Squares of differential operators for a quartic dispersion

(a) On the line, with p = −i d/dx, let H = p⁴ + p² + x⁴ − x². Enclose E₀, the infimum of ⟨H⟩.
(b) As in (a), with H = p⁴ + p² + x⁴ − 3x².
(c) As in (a), with H = p⁴ + p² + x⁴ − 6x².

Bounds are rounded outwards (lower ones down, upper ones up). Gaps and percentages come from the rounded numbers as printed.

(a) H is real, so take ψ real. Products are reduced by parts: ∫fψψ′ = −½∫f′ψ², ∫fψ′ψ″ = −½∫f′ψ′² and ∫fψψ″ = ∫(½f″ψ² − fψ′²).

The squares
  ‖ψ″ + (1/4)ψ‖² = ⟨p⁴ − (1/2)p² + 1/16⟩
  ‖x²ψ − (5/6)ψ‖² = ⟨x⁴ − (5/3)x² + 25/36⟩
  (3/2)‖ψ′ + (2/3)xψ‖² = ⟨(3/2)p² + (2/3)x² − 1⟩
add up to ⟨H − 35/144⟩, so E₀ ≥ 35/144 > 0.243.

Mixing xψ′ into the squares does better:
  ‖ψ″ + x²ψ + (141/100)xψ′ + (49/100)ψ‖² = ⟨p⁴ − (119/10000)px²p − (239/100)p² + x⁴ − (13/4)x² + 3873/2500⟩
  (119/10000)‖xψ′ + (13/17)ψ‖² = ⟨(119/10000)px²p − 91/42500⟩
  (339/100)‖ψ′ + (92/113)xψ‖² = ⟨(339/100)p² + (6348/2825)x² − 69/25⟩
  (33/11300)‖xψ‖² = ⟨(33/11300)x²⟩
These add up to ⟨H − 1031/850⟩, so E₀ ≥ 1031/850 > 1.212.

The state e^(−3x²/8) has ⟨p⁴⟩ = 27/64, ⟨p²⟩ = 3/8, ⟨x⁴⟩ = 4/3 and ⟨x²⟩ = 2/3, so E₀ ≤ 27/64 + 3/8 + 4/3 − 2/3 = 281/192 < 1.464.

The state (1 + x²/3)e^(−2x²/3) has ⟨p⁴⟩ = 140/249, ⟨p²⟩ = 110/249, ⟨x⁴⟩ = 4833/5312 and ⟨x²⟩ = 381/664, so E₀ ≤ 140/249 + 110/249 + 4833/5312 − 381/664 = 21355/15936 < 1.341.

So 1.212 ≤ E₀ ≤ 1.341, a gap of 8.3% of the height above the least value of H's Weyl symbol (1.55). Numerically (uncertified) E₀ ≈ 1.3013. On the same scale the lower bounds 0.243 and 1.212 miss it by 68% and 5.8%, and the upper bounds 1.464 and 1.341 by 10% and 2.6%.

(b) The squares
  ‖ψ″ + (3/20)ψ‖² = ⟨p⁴ − (3/10)p² + 9/400⟩
  ‖x²ψ − (8/5)ψ‖² = ⟨x⁴ − (16/5)x² + 64/25⟩
  (13/10)‖ψ′ + (5/13)xψ‖² = ⟨(13/10)p² + (5/26)x² − 1/2⟩
  (1/130)‖xψ‖² = ⟨(1/130)x²⟩
add up to ⟨H + 833/400⟩, so E₀ ≥ −833/400 > −2.083.

Mixing xψ′ into the squares does better:
  ‖ψ″ + x²ψ + (7/5)xψ′ + (3/20)ψ‖² = ⟨p⁴ − (1/25)px²p − (17/10)p² + x⁴ − (39/10)x² + 29/16⟩
  (1/25)‖xψ′ + (3/8)ψ‖² = ⟨(1/25)px²p − 3/320⟩
  (27/10)‖ψ′ + (31/54)xψ‖² = ⟨(27/10)p² + (961/1080)x² − 31/20⟩
  (11/1080)‖xψ‖² = ⟨(11/1080)x²⟩
These add up to ⟨H + 81/320⟩, so E₀ ≥ −81/320 > −0.254.

The state e^(−x²/3) has ⟨p⁴⟩ = 1/3, ⟨p²⟩ = 1/3, ⟨x⁴⟩ = 27/16 and ⟨x²⟩ = 3/4, so E₀ ≤ 1/3 + 1/3 + 27/16 − 9/4 = 5/48 < 0.105.

The state (1 + x²/3)e^(−x²/2) has ⟨p⁴⟩ = 19/68, ⟨p²⟩ = 31/102, ⟨x⁴⟩ = 131/68 and ⟨x²⟩ = 29/34, so E₀ ≤ 19/68 + 31/102 + 131/68 − 87/34 = −5/102 < −0.049.

So −0.254 ≤ E₀ ≤ −0.049, a gap of 9.6% of the height above the least value of H's Weyl symbol (2.14). Numerically (uncertified) E₀ ≈ −0.1108. On the same scale the lower bounds −2.083 and −0.254 miss it by 92% and 6.7%, and the upper bounds 0.105 and −0.049 by 10% and 2.9%.

(c) The squares
  ‖ψ″‖² = ⟨p⁴⟩
  ‖x²ψ − 3ψ‖² = ⟨x⁴ − 6x² + 9⟩
  ‖ψ′‖² = ⟨p²⟩
add up to ⟨H + 9⟩, so E₀ ≥ −9.

Mixing xψ′ into the squares does better:
  ‖ψ″ + x²ψ + (7/5)xψ′ − (19/20)ψ‖² = ⟨p⁴ − (1/25)px²p + (1/2)p² + x⁴ − (61/10)x² + 1693/400⟩
  (1/25)‖xψ′ + (3/4)ψ‖² = ⟨(1/25)px²p − 3/400⟩
  (1/2)‖ψ′ + (7/20)xψ‖² = ⟨(1/2)p² + (49/800)x² − 7/40⟩
  (31/800)‖xψ‖² = ⟨(31/800)x²⟩
These add up to ⟨H + 81/20⟩, so E₀ ≥ −81/20 = −4.05.

The state e^(−x²/4) has ⟨p⁴⟩ = 3/16, ⟨p²⟩ = 1/4, ⟨x⁴⟩ = 3 and ⟨x²⟩ = 1, so E₀ ≤ 3/16 + 1/4 + 3 − 6 = −41/16 < −2.56.

The state (1 + 3x²/4)e^(−3x²/8) has ⟨p⁴⟩ = 27/64, ⟨p²⟩ = 21/88, ⟨x⁴⟩ = 236/33 and ⟨x²⟩ = 62/33, so E₀ ≤ 27/64 + 21/88 + 236/33 − 124/11 = −7309/2112 < −3.46.

So −4.05 ≤ E₀ ≤ −3.46, a gap of 11% of the height above the least value of H's Weyl symbol (5.20). Numerically (uncertified) E₀ ≈ −3.797. On the same scale the lower bounds −9.00 and −4.05 miss it by 100% and 4.9%, and the upper bounds −2.56 and −3.46 by 24% and 6.5%.